Delsarte–Yudin bounds for 37 axes on ℝP² with the flat-topped repulsion exp(−(r/0.5)⁸)

N = 37 undirected axes in ℝ³ act as classical particles. Two at an angle θ have the distance r = sin θ. The energy E sums exp(−(r/0.5)⁸) over all 666 pairs, and E₀ is its minimum. Particles may coincide.

Bounds are rounded outwards (lower ones down, upper ones up). Gaps and the slack on the trial come from the printed bounds.

Write exp(−(r/0.5)⁸) as f(t), with t = cos²θ. The zonal polynomials of ℝP² are P₁ = (3t − 1)/2, P₂ = (35t² − 30t + 3)/8, P₃ = (231t³ − 315t² + 105t − 5)/16, P₄ = (6435t⁴ − 12012t³ + 6930t² − 1260t + 35)/128, P₅ = (46189t⁵ − 109395t⁴ + 90090t³ − 30030t² + 3465t − 63)/256, … By the addition theorem, each structure factor S_k = 1 + (2/37) Σ_pairs P_k(t) is a sum of squares. For h = Σ c_k P_k,
E = 684.5 c₀ − 18.5 h(1) + Σ_pairs (f − h) + 18.5 Σ_(k≥1) c_k S_k,
so E₀ ≥ 684.5 c₀ − 18.5 h(1) if h ≤ f and c₁, c₂, … ≥ 0. Numerically f = 0.121 + 0.492 P₁ + 0.511 P₂ + 0.214 P₃ − 0.121 P₄ − 0.245 P₅ − 0.133 P₆ + … The negative P₄ term rules out h = f.

Linear programs find h, and interval arithmetic proves h ≤ f. The dual optimum (uncertified) gives a particle w partners at each contact point t, and its first negative S_k shows the least degree worth trying next. Up to degree 1 nothing beats h = 0 noticeably.
degree | t (w) with w ≥ 0.01 | f(t) | lower bound | next S_k ≤ −0.002 (k ≤ 30) | seconds
2 | 0 (15.9), 0.565 (20.1) | <10⁻¹², 0.0001 | 0.03 | S₃ = −9.7 | 0.02
3 | 0.1 (22.4), 0.655 (12.9), 1 (0.63) | <10⁻¹², 0.027, 1 | 18.01 | S₄ = −5.0 | 0.02
4 | 0 (7.3), 0.169 (15.7), 0.638 (11.8), 1 (1.1) | <10⁻¹², <10⁻¹², 0.012, 1 | 23.76 | S₇ = −4.9 | 0.02
7 | 0.032 (11.6), 0.205 (11.6), 0.638 (11.7), 1 (1.2) | <10⁻¹², <10⁻¹², 0.012, 1 | 24.13 | S₈ = −2.5 | 0.03
9 | 0 (4.2), 0.089 (12.8), 0.263 (6.3), 0.636 (11.5), 1 (1.2) | <10⁻¹², <10⁻¹², <10⁻¹², 0.011, 1 | 24.39 | S₁₁ = −0.54 | 0.03
12 | 0.002 (4.5), 0.092 (12.6), 0.266 (6.1), 0.636 (11.5), 1 (1.2) | <10⁻¹², <10⁻¹², <10⁻¹², 0.011, 1 | 24.39 | S₂₆ = −0.53 | 0.04
26 | 0 (2.4), …, 0.223 (0.09), 0.266 (6), 0.636 (11.5), 1 (1.2) | <10⁻¹², …, <10⁻¹², <10⁻¹², 0.011, 1 | 24.39 | – | 0.06

The best of 300 descents puts the particles on 16 sites, to within r = 0.02: 5 sites holding 3 and 11 sites holding 2. Between sites t runs from 0.013 to 0.641. Its S_k start 0.079, 0.087, 0.071, 0.14, 9.1, 1.3. Its verified energy gives 24.39 ≤ E₀ ≤ 27.30. Relative to the upper bound, the gap is 100% at degree 2, 34% at 3, 13% at 4, 12% at 7, 11% at 9, 11% at 12 and 11% at 26.

A short certificate is exactly
h = 0.0619 + 0.275 P₁ + 0.343 P₂ + 0.237 P₃ + 0.077 P₄ + 0.006 P₇,
with h ≤ f proved on 15 subintervals. It has h(1) = 0.9999 against f(1) = 1, so E₀ ≥ 23.87. Its slack on the trial is 3.43. From unrounded values, the S_k supply 43.3% of that, including S₁ (11.7%), S₂ (16.2%), S₃ (9.1%) and S₄ (5.8%). The table shares out the rest, assigning the trial's pairs to the nearest local minimum of f − h.
t | P₁, P₂, P₃, P₄, P₇ | f | h | pairs | share of slack
0.036 | −0.446, 0.246, −0.101, −0.015, 0.197 | <10⁻¹² | −0.0004 | 272 | 5.4%
0.207 | −0.19, −0.214, 0.33, −0.184, −0.187 | <10⁻¹² | −0.0006 | 124 | 3.1%
0.638 | 0.457, −0.237, −0.39, −0.01, −0.176 | 0.0123 | 0.0121 | 244 | 48.1%
1 | 1, 1, 1, 1, 1 | 1.0000 | 0.9999 | 26 | 0.1%

The same h gives E₀ ≥ 0.03095N² − 0.49995N for every N.
N | lower | trial's sites × occupancy | upper
35 | 20.41 | 4×3 + 11×2 + 1×1 | 24.14
36 | 22.11 | 5×3 + 10×2 + 1×1 | 26.15
37 | 23.87 | 5×3 + 11×2 | 27.30
38 | 25.69 | 6×3 + 10×2 | 29.36
39 | 27.57 | 7×3 + 9×2 | 31.41

Must particles come close? If all pairs have r ≥ r₀, h ≤ f is only needed there, and degree 30 gives E ≥ 24.83 for r₀ = 0.05, E ≥ 26.98 for r₀ = 0.1 and E ≥ 34.43 for r₀ = 0.2. The last exceeds the upper bound, so every ground state has a pair with r < 0.2.